The muonic molecule pdμ with rounded masses: a moment bootstrap for the energy, and which identities to add

Particles 1, 2 and 3 move with masses 9, 18 and 1 and charges 1, 1 and −1, and their centre of mass is at rest. The distances of 1 and 2 from 3 are a and b, and from each other u. Throughout, ∇² stands for Σ∇ᵢ²/mᵢ and ∇f·∇g for Σ∇ᵢf·∇ᵢg/mᵢ, summed over the moving particles. E is the ground-state energy. In units with ħ = 1, in which the Coulomb energy of unit charges at unit distance is 1,
  H = −∇²/2 + V, with V = −1/a − 1/b + 1/u.
A large variational calculation gives E ≈ −0.513420 (computed), and the continuum starts at −9/19. The task is to prove a lower bound without a basis set.

The configurations are |a − b| ≤ u ≤ a + b. The cosines of the triangle's angles at 1, 2 and 3 are c₁ = (a² + u² − b²)/(2au), c₂ = (b² + u² − a²)/(2bu) and c = (a² + b² − u²)/(2ab). The lowest state is unique and has no nodes, so it is a function of a, b and u. With Δ = ∇²,
  |∇a|² = 10/9, |∇b|² = 19/18, |∇u|² = 1/6, ∇a·∇b = c, ∇a·∇u = c₁/9, ∇b·∇u = c₂/18, Δa = 20/(9a), Δb = 19/(9b), Δu = 1/(3u).

Let ψ be the lowest state, ⟨X⟩ the mean of X with weight |ψ|², and g = ∇ ln ψ. For any function f, ⟨f(H − E)⟩ = 0, which after integrating by parts reads
  ⟨f|g|²/2 + f(V − E) − Δf/4⟩ = 0.
For any vector field Y, integrating by parts gives
  ⟨Y·g + div Y/2⟩ = 0,
where div(h∇v) = ∇h·∇v + hΔv. Here Y and ∇f must stay bounded near the charges, have no jumps, and grow at most like a power, so that no boundary term is left. The bootstrap keeps a few of these identities, forgets that they come from a wave function, and allows any probability distribution of the configuration and of g that satisfies them. The bound is the lowest energy of any allowed distribution. An identity that this distribution already satisfies can't improve it alone. One that it violates may not either, if other distributions tie with it. To prove a bound, add the identities with multipliers, so that f and Y become sums, and κ multiplies the virial theorem, ⟨|g|²/2 − V′/2⟩ = 0, where V′ is the derivative of V with respect to a dilation, which multiplies each term by its degree in length. Completing the square in g gives
  ⟨f(V − E) − κV′/2 − Δf/4 + div Y/2 − |Y|²/(2(f + κ))⟩ ≤ 0, provided that f ≥ 0 and f + κ ≥ 0.
So if the function in these brackets is nowhere negative with E₀ in place of E, then (E − E₀)⟨f⟩ ≥ 0, and E ≥ E₀. “Proved” means that this was verified rigorously for all configurations by Bernstein subdivision. Proved bounds are rounded down, and the gaps and their percentages come from the bounds and E as printed. Limits are for ε → 0⁺, and a vanishing probability can still add to a mean that is large there. The distributions are rounded, so they meet even the kept identities only to within about 3% of their terms.

Each round scans a list of 20 simple identities for single additions, taking each f with its matching Y. It also looks for groups, by adding all the identities up to some degree and, if they gain, dropping the least useful in turn. It sets aside additions that gain too little, are numerically doubtful, or would bring more than 8 new identities or 20 in all. Of the rest it keeps the one with the largest estimate of ln(old gap/new gap)/(n + 1), even if another has a better bound. Here n is the number of identities added, and the gap is to the computed E. Any other additions shown are picked afterwards, and only if their bounds are worse and don't nearly tie. The tests on the distributions also come afterwards, and play no part in the choice.

Start with (1), (2) and (3):
  (1) f = 1: ⟨|g|²⟩/2 − ⟨1/a⟩ − ⟨1/b⟩ + ⟨1/u⟩ − E = 0.
  (2) Y = ∇a: ⟨∇a·g⟩ + 10⟨1/a⟩/9 = 0.
  (3) Y = ∇b: ⟨∇b·g⟩ + 19⟨1/b⟩/18 = 0.
With f = 1 and Y = 0.9∇a + 0.95∇b, E ≥ −1.79 is proved, which leaves a gap of 1.3 to the computed E.
The allowed distribution with the lowest energy is about this one (computed), which no wave function has:
  probability 1 at a = 1/ε + 2, b = 2, u = 1/ε (particle 1 far away, in line on the same side of 3), with g = −0.9∇a − 0.95∇b
  probability 1.8ε at a = ε, b = 2 + ε, u = 2 (particle 1 at 3, in line on the same side of 3), with g = −0.9∇a − 0.95∇b
  probability 1.3ε at a = 2 + ε, b = ε, u = 2 (particle 2 at 3, in line on the same side of 3), with g = −0.9∇a − 0.95∇b

Round 1. Some of the candidate identities, tested on this distribution with E = −1.79:
  (4) f = u: ⟨u|g|²⟩/2 − ⟨1/u⟩/12 + 1 − ⟨u/a⟩ − ⟨u/b⟩ − E⟨u⟩ = 0.
    Here the left side tends to +∞.
  (5) Y = u∇b: ⟨u∇b·g⟩ + 19⟨u/b⟩/18 + ⟨c₂⟩/36 = 0.
    Here the left side tends to −∞.
  (6) Y = b∇a: ⟨b∇a·g⟩ + 10⟨b/a⟩/9 + ⟨c⟩/2 = 0.
    Here the left side is −3.90 + 4.00 + 0.50 ≈ 0.60.
  (7) f = a: ⟨a|g|²⟩/2 − 5⟨1/a⟩/9 − 1 − ⟨a/b⟩ + ⟨a/u⟩ − E⟨a⟩ = 0.
    Here the left side tends to +∞.
  (8) Y = a∇b: ⟨a∇b·g⟩ + 19⟨a/b⟩/18 + ⟨c⟩/2 = 0.
    Here the left side tends to −∞.
  (9) Y = a∇a: ⟨a∇a·g⟩ + 5/3 = 0.
    Here the left side tends to −∞.
  (10) Y = b∇b: ⟨b∇b·g⟩ + 19/12 = 0.
    Here the left side is −3.81 + 1.58 ≈ −2.23.
  (11) f = b: ⟨b|g|²⟩/2 − 19⟨1/b⟩/36 − 1 − ⟨b/a⟩ + ⟨b/u⟩ − E⟨b⟩ = 0.
    Here the left side is 3.56 − 0.95 − 1.00 − 3.60 + 0 + 3.58 ≈ 1.59.
  (12) The virial theorem, from ⟨[H, G]⟩ = 0 for the generator G of dilations: ⟨|g|²⟩/2 − ⟨1/a⟩/2 − ⟨1/b⟩/2 + ⟨1/u⟩/2 = 0.
    Here the left side is 1.78 − 0.90 − 0.90 + 0 ≈ −0.02.
  (13) Y = ∇u: ⟨∇u·g⟩ + ⟨1/u⟩/6 = 0.
    Here the left side is −0.0472 + 0 ≈ −0.0472.
Adding identities to those kept so far would give (computed):
  (7), (8) and (9): no gain (meaning under about 1% of what is left to gain)
  (6), (10) and (11): no gain
  (12): no gain
  (13): no gain
  (4), (5), (6), (7), (8) and (10): E ≥ −0.64
Keep (4), (5), (6), (7), (8) and (10). Leaving one of them out would give, for example (computed):
  (4), (5), (6), (7) and (8) alone: E ≥ −1.05
  (4), (5), (6), (7) and (10) alone: E ≥ −0.70
With f = 1 + 1.2a + 2.3u and Y = (2 + 2.1b)∇a + (1.7 + a − 2b + 2.4u)∇b, E ≥ −0.644 is proved, which leaves a gap of 0.13.
The allowed distribution with the lowest energy is about this one (computed), which no wave function has:
  probability 0.7 at a = 0.73, b = 1.85, u = 1.88 (81° apart as seen from 3), with g = −0.949∇a − 0.523∇b
  probability 0.3 at a = 2.84, b = 0.67, u = 2.17 (in line on the same side of 3), with g = −0.362∇a − 0.895∇b
  probability 0.43ε² at a = 1/ε², b = 1/ε² + 1/ε, u = 1/ε (both far away, in line on the same side of 3), with g = −1.75∇a + 0.833∇b
  probability 0.023ε² at a = 1/ε, b = 1/ε² + 1/ε, u = 1/ε² (both far away, in line on the same side of 3), with g = −0.913∇a − 0.17∇b

Round 2. Some of the candidate identities, tested on this distribution with E = −0.644:
  (9) as above.
    Here the left side is −2.16 + 1.67 ≈ −0.49.
  (12) as above.
    Here the left side is 0.751 − 0.532 − 0.413 + 0.255 ≈ 0.061.
  (14) Y = u∇a: ⟨u∇a·g⟩ + 10⟨u/a⟩/9 + ⟨c₁⟩/18 = 0.
    Here the left side is −2.37 + 2.26 + 0.03 ≈ −0.08.
  (11) as above.
    Here the left side is 1.38 − 0.44 − 1.00 − 1.84 + 0.78 + 1.26 ≈ 0.14.
  (13) as above.
    Here the left side is −0.0333 + 0.0851 ≈ 0.0518.
Adding identities to those kept so far would give (computed):
  (9): E ≥ −0.618
  (12): E ≥ −0.637
  (9) and (14): E ≥ −0.595
  (11): E ≥ −0.636
  (14): E ≥ −0.637
  (13): E ≥ −0.633
Keep (9) and (14). With f = 1 + 1.23u and Y = (0.9 − 0.6a + 0.6b + 0.6u)∇a + (1.1 + 0.6a − 0.6b + 0.6u)∇b, E ≥ −0.597 is proved, which leaves a gap of 0.084.
One more round was tried, but did not end in a better proved bound.

With 11 identities, the gap is 6.5% of the first one.